Sharing the kinetic energy among the terms of the potential r² + r³ in four dimensions

In the continuum in four dimensions, H = −∇² + V(r) (ħ = 1, mass ½), with V(r) = r² + r³. Bound the lowest level E for ℓ = 0, ℓ = 2 and ℓ = 4 by splitting H into two one-term problems. Errors, in brackets, are relative to the kinetic energy.

Bounds are rounded outwards (lower ones down, upper ones up), and the scaled levels ε are rounded down. Errors come from the printed numbers.

Give each term a share x of T = −∇². The lowest level of a sum is at least the sum of the lowest levels, which by scaling are √x ε for r² and x^(3/5) ε for r³. Each ε is the level for coefficients of unit size. It depends on λ, where the centrifugal term is (λ² − ¼)/r². For r², ε = 2 + 2λ. Validated node counts bound ε from below in the other cases. The best shares make ⟨T⟩ equal in the pieces' own ground states. Next, λ²/r² can have its own shares y, so that a piece's kinetic part is proportional to x(−d²/dr² − 1/(4r²)) + yλ²/r², and its own λ is λ√(y/x). The best y make the pieces agree on ⟨1/r²⟩ too. Moments are uncertified, as is a piece's slack, which is its energy in the true state minus its lowest level. Errors are measured from the middle of the true level's interval.

For ℓ = 0, λ = 1, and the true level has 6.068723 < E < 6.068724, ⟨T⟩ ≈ 3.41 and ⟨1/r²⟩ ≈ 1.65. With ε = 4 and 4.78991, equal shares give 2.8284 + 3.1602, or E ≥ 5.988 (2.4%), and ⟨T⟩ ≈ 2.83 and 3.79. Shares 0.345 and 0.655 give 2.34947 + 3.71597, or E ≥ 6.0654 (0.097%), with ⟨T⟩ ≈ 3.41 and 3.40, and ⟨1/r²⟩ ≈ 1.70 and 1.63. With both kinds of share:
term | x | y | own λ | ε | level | ⟨1/r²⟩ | share of slack
r² | 0.33 | 0.366 | 1.0531 | 4.10626 | 2.35887 | 1.65 | 69%
r³ | 0.67 | 0.634 | 0.97276 | 4.71524 | 3.70808 | 1.65 | 31%
This sums to E ≥ 6.0669 (0.053%), so y removes 45% of the error. The radial function exp(−½(r/b)²) has ⟨H⟩ ≈ 2/b² + 2b² + 3.32335b³. At b = 0.766 that is 3.40857 + 1.17351 + 1.49370, so E ≤ 6.0758 (0.21%). The radial function exp(−½(r/b)^2.1) has ⟨H⟩ ≈ 2.1913468/b² + 1.82706b² + 2.883684b³. At b = 0.802 that is 3.406923 + 1.175172 + 1.487547, so E ≤ 6.06965 (0.027%).

For ℓ = 2, λ = 3, and the true level has 13.018486 < E < 13.018487, ⟨T⟩ ≈ 7.38 and ⟨1/r²⟩ ≈ 0.603. With ε = 8 and 10.6924, equal shares give 5.657 + 7.054, or E ≥ 12.71 (4.2%), and ⟨T⟩ ≈ 5.66 and 8.47. Shares 0.294 and 0.706 give 4.33774 + 8.67677, or E ≥ 13.0145 (0.054%), with ⟨T⟩ ≈ 7.38 and 7.37, and ⟨1/r²⟩ ≈ 0.615 and 0.599. With both kinds of share:
term | x | y | own λ | ε | level | ⟨1/r²⟩
r² | 0.26 | 0.305 | 3.2493 | 8.49852 | 4.33341 | 0.604
r³ | 0.74 | 0.695 | 2.9074 | 10.4035 | 8.68397 | 0.604
This sums to E ≥ 13.0173 (0.016%), so y removes 70% of the error. The radial function r² exp(−½(r/b)^2.2) has ⟨H⟩ ≈ 5.012251/b² + 3.198533b² + 6.19426b³. At b = 0.824 that is 7.382074 + 2.171727 + 3.465541, so E ≤ 13.01935 (0.012%).

For ℓ = 4, λ = 5, and the true level has 20.490573 < E < 20.490574, ⟨T⟩ ≈ 11.7 and ⟨1/r²⟩ ≈ 0.384. With ε = 12 and 17.2122, equal shares give 8.485 + 11.356, or E ≥ 19.84 (5.6%), and ⟨T⟩ ≈ 8.49 and 13.6. Shares 0.264 and 0.736 give 6.16571 + 14.32066, or E ≥ 20.4863 (0.037%), with ⟨T⟩ ≈ 11.7 and 11.7, and ⟨1/r²⟩ ≈ 0.389 and 0.382. With both kinds of share:
term | x | y | own λ | ε | level | ⟨1/r²⟩
r² | 0.23 | 0.271 | 5.4274 | 12.8547 | 6.164898 | 0.384
r³ | 0.77 | 0.729 | 4.8651 | 16.757 | 14.324871 | 0.384
This sums to E ≥ 20.48976 (0.0070%), so y removes 81% of the error. The radial function r⁴ exp(−½(r/b)^2.2) has ⟨H⟩ ≈ 7.768373/b² + 4.640597b² + 10.554136b³. At b = 0.816 that is 11.666746 + 3.089969 + 5.734468, so E ≤ 20.49119 (0.0053%).